Testing 13 moments of four fermion modes

The c are fermion operators, and n = c†c. Does any state have these means?
  (a) ⟨n₁⟩ = 0.9, ⟨n₂⟩ = 0.1, ⟨n₃⟩ = 0.15, ⟨n₄⟩ = 0.85, ⟨n₁n₄⟩ = 0.8, ⟨n₂n₃⟩ = 0.05, ⟨n₃n₄⟩ = 0.05, ⟨c†₁c₃⟩ = 0.15, ⟨c†₁c₄⟩ = −0.05, ⟨c†₃c₄⟩ = 0.2, ⟨n₄c†₁c₃⟩ = 0.2, ⟨n₄c†₂c₃⟩ = −0.2, ⟨c†₁c†₃c₄c₂⟩ = 0
  (b) ⟨n₁⟩ = 0.3, ⟨n₂⟩ = 0.5, ⟨n₃⟩ = 0.6, ⟨n₄⟩ = 0.2, ⟨n₁n₄⟩ = 0.1, ⟨n₂n₃⟩ = 0, ⟨n₃n₄⟩ = 0.2, ⟨c†₁c₃⟩ = −0.3, ⟨c†₁c₄⟩ = 0, ⟨c†₃c₄⟩ = 0.2, ⟨n₄c†₁c₃⟩ = −0.1, ⟨n₄c†₂c₃⟩ = −0.3, ⟨c†₁c†₃c₄c₂⟩ = 0.2
  (c) ⟨n₁⟩ = 0.5, ⟨n₂⟩ = 0.5, ⟨n₃⟩ = 0.9, ⟨n₄⟩ = 0.1, ⟨n₁n₄⟩ = 0, ⟨n₂n₃⟩ = 0.4, ⟨n₃n₄⟩ = 0.1, ⟨c†₁c₃⟩ = −0.2, ⟨c†₁c₄⟩ = −0.2, ⟨c†₃c₄⟩ = 0, ⟨n₄c†₁c₃⟩ = 0, ⟨n₄c†₂c₃⟩ = 0, ⟨c†₁c†₃c₄c₂⟩ = −0.2
  (d) ⟨n₁⟩ = 0.2, ⟨n₂⟩ = 0.5, ⟨n₃⟩ = 0.7, ⟨n₄⟩ = 0.6, ⟨n₁n₄⟩ = 0, ⟨n₂n₃⟩ = 0.4, ⟨n₃n₄⟩ = 0.6, ⟨c†₁c₃⟩ = 0.1, ⟨c†₁c₄⟩ = −0.3, ⟨c†₃c₄⟩ = 0, ⟨n₄c†₁c₃⟩ = 0, ⟨n₄c†₂c₃⟩ = 0, ⟨c†₁c†₃c₄c₂⟩ = −0.1

(a) For A = x₁·c†₃c₂ + x₂·c†₄c₁ + x₃·c†₄c₃ + x₄·n₄ with real x, every state has ⟨A†A⟩ = xᵀMx ≥ 0 (the G condition). Here Mᵢⱼ is the real part of ⟨Oᵢ†Oⱼ⟩, for the operators O in A. The given means are real, so the adjoint of each operator has the same mean:
  M₁₁ = ⟨n₂⟩ − ⟨n₂n₃⟩; M₁₂ = −⟨c†₁c†₃c₄c₂⟩; M₁₃ = 0; M₁₄ = ⟨n₄c†₂c₃⟩
  M₂₂ = ⟨n₁⟩ − ⟨n₁n₄⟩; M₂₃ = ⟨c†₁c₃⟩ − ⟨n₄c†₁c₃⟩; M₂₄ = ⟨c†₁c₄⟩
  M₃₃ = ⟨n₃⟩ − ⟨n₃n₄⟩; M₃₄ = ⟨c†₃c₄⟩
  M₄₄ = ⟨n₄⟩
With the given numbers, M = [[0.05, 0, 0, −0.2], [0, 0.1, −0.05, −0.05], [0, −0.05, 0.1, 0.2], [−0.2, −0.05, 0.2, 0.85]]. No principal 2 × 2 minor is negative. Completing squares,
  20xᵀMx = (x₁ − 4x₄)² + (−x₂ + 4x₃ + x₄)² + (x₂ + 3x₃)² − 23x₃².

The squared forms are independent, so a negative coefficient makes xᵀMx negative for some x, and no state has these means. For example, A = n₄ + 2c†₃c₂ − c†₄c₃ demands 4⟨n₂⟩ + ⟨n₃⟩ + ⟨n₄⟩ − 2⟨c†₃c₄⟩ − 4⟨n₂n₃⟩ − ⟨n₃n₄⟩ + 4⟨n₄c†₂c₃⟩ ≥ 0, but 4·0.1 + 0.15 + 0.85 − 2·0.2 − 4·0.05 − 0.05 + 4·(−0.2) = −0.05.

(b) With the given numbers, M = [[0.5, −0.2, 0, −0.3], [−0.2, 0.2, −0.2, 0], [0, −0.2, 0.4, 0.2], [−0.3, 0, 0.2, 0.2]]. Completing squares,
  10xᵀMx = 2(−x₁ + x₂ − x₃)² + 2(−x₁ + x₃ + x₄)² + (x₁ − x₄)² − x₄².

No state has these means: A = 2n₄ + c†₃c₂ − c†₄c₃ demands ⟨n₂⟩ + ⟨n₃⟩ + 4⟨n₄⟩ − 4⟨c†₃c₄⟩ − ⟨n₂n₃⟩ − ⟨n₃n₄⟩ + 4⟨n₄c†₂c₃⟩ ≥ 0, but 0.5 + 0.6 + 4·0.2 − 4·0.2 − 0.2 + 4·(−0.3) = −0.3.

(c) With the given numbers, M = [[0.1, 0.2, 0, 0], [0.2, 0.5, −0.2, −0.2], [0, −0.2, 0.8, 0], [0, −0.2, 0, 0.1]]. Completing squares,
  10xᵀMx = (x₁ + 2x₂)² + (−2x₂ + x₄)² + (1/2)(−x₂ + 4x₃)² − (7/2)x₂².

No state has these means: A = −n₄ + c†₃c₂ − c†₄c₁ demands ⟨n₁⟩ + ⟨n₂⟩ + ⟨n₄⟩ + 2⟨c†₁c₄⟩ − ⟨n₁n₄⟩ − ⟨n₂n₃⟩ − 2⟨n₄c†₂c₃⟩ + 2⟨c†₁c†₃c₄c₂⟩ ≥ 0, but 0.5 + 0.5 + 0.1 + 2·(−0.2) − 0.4 + 2·(−0.2) = −0.1.

(d) With the given numbers, M = [[0.1, 0.1, 0, 0], [0.1, 0.2, 0.1, −0.3], [0, 0.1, 0.1, 0], [0, −0.3, 0, 0.6]]. Completing squares,
  10xᵀMx = (x₁ + x₂)² + (x₂ + x₃)² + (3/2)(−x₂ + 2x₄)² − (3/2)x₂².

No state has these means: A = −n₄ + c†₃c₂ − 2c†₄c₁ + c†₄c₃ demands 4⟨n₁⟩ + ⟨n₂⟩ + ⟨n₃⟩ + ⟨n₄⟩ − 4⟨c†₁c₃⟩ + 4⟨c†₁c₄⟩ − 2⟨c†₃c₄⟩ − 4⟨n₁n₄⟩ − ⟨n₂n₃⟩ − ⟨n₃n₄⟩ + 4⟨n₄c†₁c₃⟩ − 2⟨n₄c†₂c₃⟩ + 4⟨c†₁c†₃c₄c₂⟩ ≥ 0, but 4·0.2 + 0.5 + 0.7 + 0.6 − 4·0.1 + 4·(−0.3) − 0.4 − 0.6 + 4·(−0.1) = −0.4.